Lowest energy at 10 flux quanta per cell in a hexagonal lattice with plane group p6mm

A spinless charge in the infinite plane has H = (−i∇ − A)² + V, with

V = −0.4 C₁ − 0.2 C₂
C₁ = cos x + cos y + cos(x − y)
C₂ = cos(3x − 2y) + cos(3x − y) + cos(2x − 3y) + cos(2x + y) + cos(x − 3y) + cos(x + 2y)

The coordinates are the phases bᵢ·r of the cell's reciprocal basis, so ∇² = ∂x² + ∂x∂y + ∂y², with energies in units of ħ²b₁²/2m. Reciprocal vectors G = (h, j) have integer entries, and |G|² = h² + hj + j². Lengths are in units of 1/b₁. The field B = curl A is uniform, and B times the cell's area is 2π × 10. Bound the bottom E₀ of the spectrum.

Bounds are rounded outwards (lower ones down, upper ones up) unless marked ≈, and the factors exp(−X/2) and √(1 − exp(−X)) below are rounded up. Percentages come from the printed numbers.

The cell's area is 4π²/√0.75, so B ≈ 1.378322, and without V the Landau levels are (2n + 1)B. Term by term, V ≥ v = −(0.4×3 + 0.2×6) = −2.4. Hence E₀ ≥ B + v ≥ −1.022. By the diamagnetic inequality, E₀ is also at least its value with no field, which plane waves put above −0.353. To mix the two, let K = (−i∇ − A)² ≥ B and write H = 0.6K + (0.4K + V). The bracket is at least the bottom of −0.4∇² + V, which plane waves put above −0.817. So E₀ ≥ 0.6B − 0.817 ≥ 0.009, better than either.

Let P project on the lowest Landau level. It turns a wave exp(iG·r) into exp(−X/2) times a unitary, with X = |G|²/2B. These are the waves of V and V²:

wave | G² | sum of coefficients' sizes ≤ | X | exp(−X/2) ≤
C₁ | 1 | 3 | 0.363 | 0.835
C₂ | 7 | 6 | 2.54 | 0.281
C₃ = cos(2x − y) + cos(x − 2y) + cos(x + y) | 3 | 3 | 1.088 | 0.581
C₄ = cos 2x + cos 2y + cos(2x − 2y) | 4 | 3 | 1.45 | 0.485
C₅ = cos 3x + cos 3y + cos(3x − 3y) | 9 | 3 | 3.26 | 0.196
C₆ = cos(4x − 2y) + cos(2x − 4y) + cos(2x + 2y) | 12 | 3 | 4.35 | 0.114
C₇ = cos(4x − 3y) + cos(4x − y) + cos(3x − 4y) + cos(3x + y) + cos(x − 4y) + cos(x + 3y) | 13 | 6 | 4.72 | 0.095
C₈ = cos 4x + cos 4y + cos(4x − 4y) | 16 | 3 | 5.804 | 0.055
C₉ = cos(5x − 4y) + cos(5x − y) + cos(4x − 5y) + cos(4x + y) + cos(x − 5y) + cos(x + 4y) | 21 | 6 | 7.62 | 0.023
C₁₀ = cos 5x + cos 5y + cos(5x − 5y) | 25 | 3 | 9.07 | 0.011
C₁₁ = cos(6x − 3y) + cos(3x − 6y) + cos(3x + 3y) | 27 | 3 | 9.79 | 0.008
C₁₂ = cos(6x − 4y) + cos(6x − 2y) + cos(4x − 6y) + cos(4x + 2y) + cos(2x − 6y) + cos(2x + 4y) | 28 | 6 | 10.2 | 0.007

So ‖PVP‖ ≤ 1.2×0.835 + 1.2×0.281 = 1.3392. Each wave leaks out of the level with amplitude √(1 − exp(−X)), so the squared coupling to higher levels is at most (1.2×0.552 + 1.2×0.96)² ≤ 3.30. It's also at most ‖PV²P‖, and
V² = 0.36 + 0.2 C₁ + 0.12 C₂ + 0.36 C₃ + 0.24 C₄ + 0.16 C₅ + 0.2 C₆ + 0.08 C₇ + 0.04 C₈ + 0.04 C₉ + 0.04 C₁₀ + 0.04 C₁₁ + 0.02 C₁₂
makes that at most 0.36 + 0.6×0.835 + 0.72×0.281 + 1.08×0.581 + 0.72×0.485 + 0.48×0.196 + 0.6×0.114 + 0.48×0.095 + 0.12×0.055 + 0.24×0.023 + 0.12×0.011 + 0.12×0.008 + 0.12×0.007 ≤ 2.27. The two blocks of H are at least B − 1.3392 ≥ 0.0391 and 3B + v ≥ 1.7349. The 2×2 matrix with that diagonal and squared coupling 2.27 gives E₀ ≥ −0.842, which is no improvement. From above, the level's Gaussian state damps each wave by exp(−X). Centred at (0, 0)π, where C₁ ≈ 3.00 and C₂ ≈ 6.00, it gives E₀ ≤ 0.449.

The unitaries for (1, 0) and (0, 1) commute up to exp(±2πi × 1/10), so they reduce to 10×10 clock and shift matrices, times phases exp(iθ₁) and exp(iθ₂). Now let P keep N levels. At each θ, Ritz's method gives an upper bound. Any E < (2N + 1)B + v is a lower one if no eigenvalue falls below it on subtracting [PV²P − (PVP)²]/[(2N + 1)B + v − E] (Schur). The best state's energy is stationary in θ, so a grid of half-spacing δ misses it by at most ½Σ|V(G)|(|h| + |j|)²δ² ≈ 11.2δ², an allowance that the lower bounds include.

N | (2N + 1)B + v | E₀ ≥ | E₀ ≤ | width/(B − E₀) | allowance for θ | time
1 | 1.73 | 0.115 | 0.449 | 31% | 0.0034 | 0.4 s
2 | 4.49 | 0.279 | 0.357 | 7.3% | 0.00038 | 4.8 s
4 | 10.00 | 0.3082 | 0.3164 | 0.77% | 0.00038 | 11 s
8 | 21.03 | 0.31004 | 0.31052 | 0.045% | 0.00038 | 32 s

So 0.31004 ≤ E₀ ≤ 0.31052, and the lattice lowers the energy by between 1.06780 and 1.06829. The lowest level's upper bound alone finds 87% of the proved 1.06780. At other fields:

flux quanta | B | E₀ | B − E₀
0 | 0 | [−0.353, −0.352] | [0.352, 0.353]
5 | 0.6892 | [−0.110, −0.108] | [0.797, 0.800]
10 | 1.378322 | [0.31004, 0.31052] | [1.06780, 1.06829]
20 | 2.7566 | [1.347, 1.349] | [1.407, 1.410]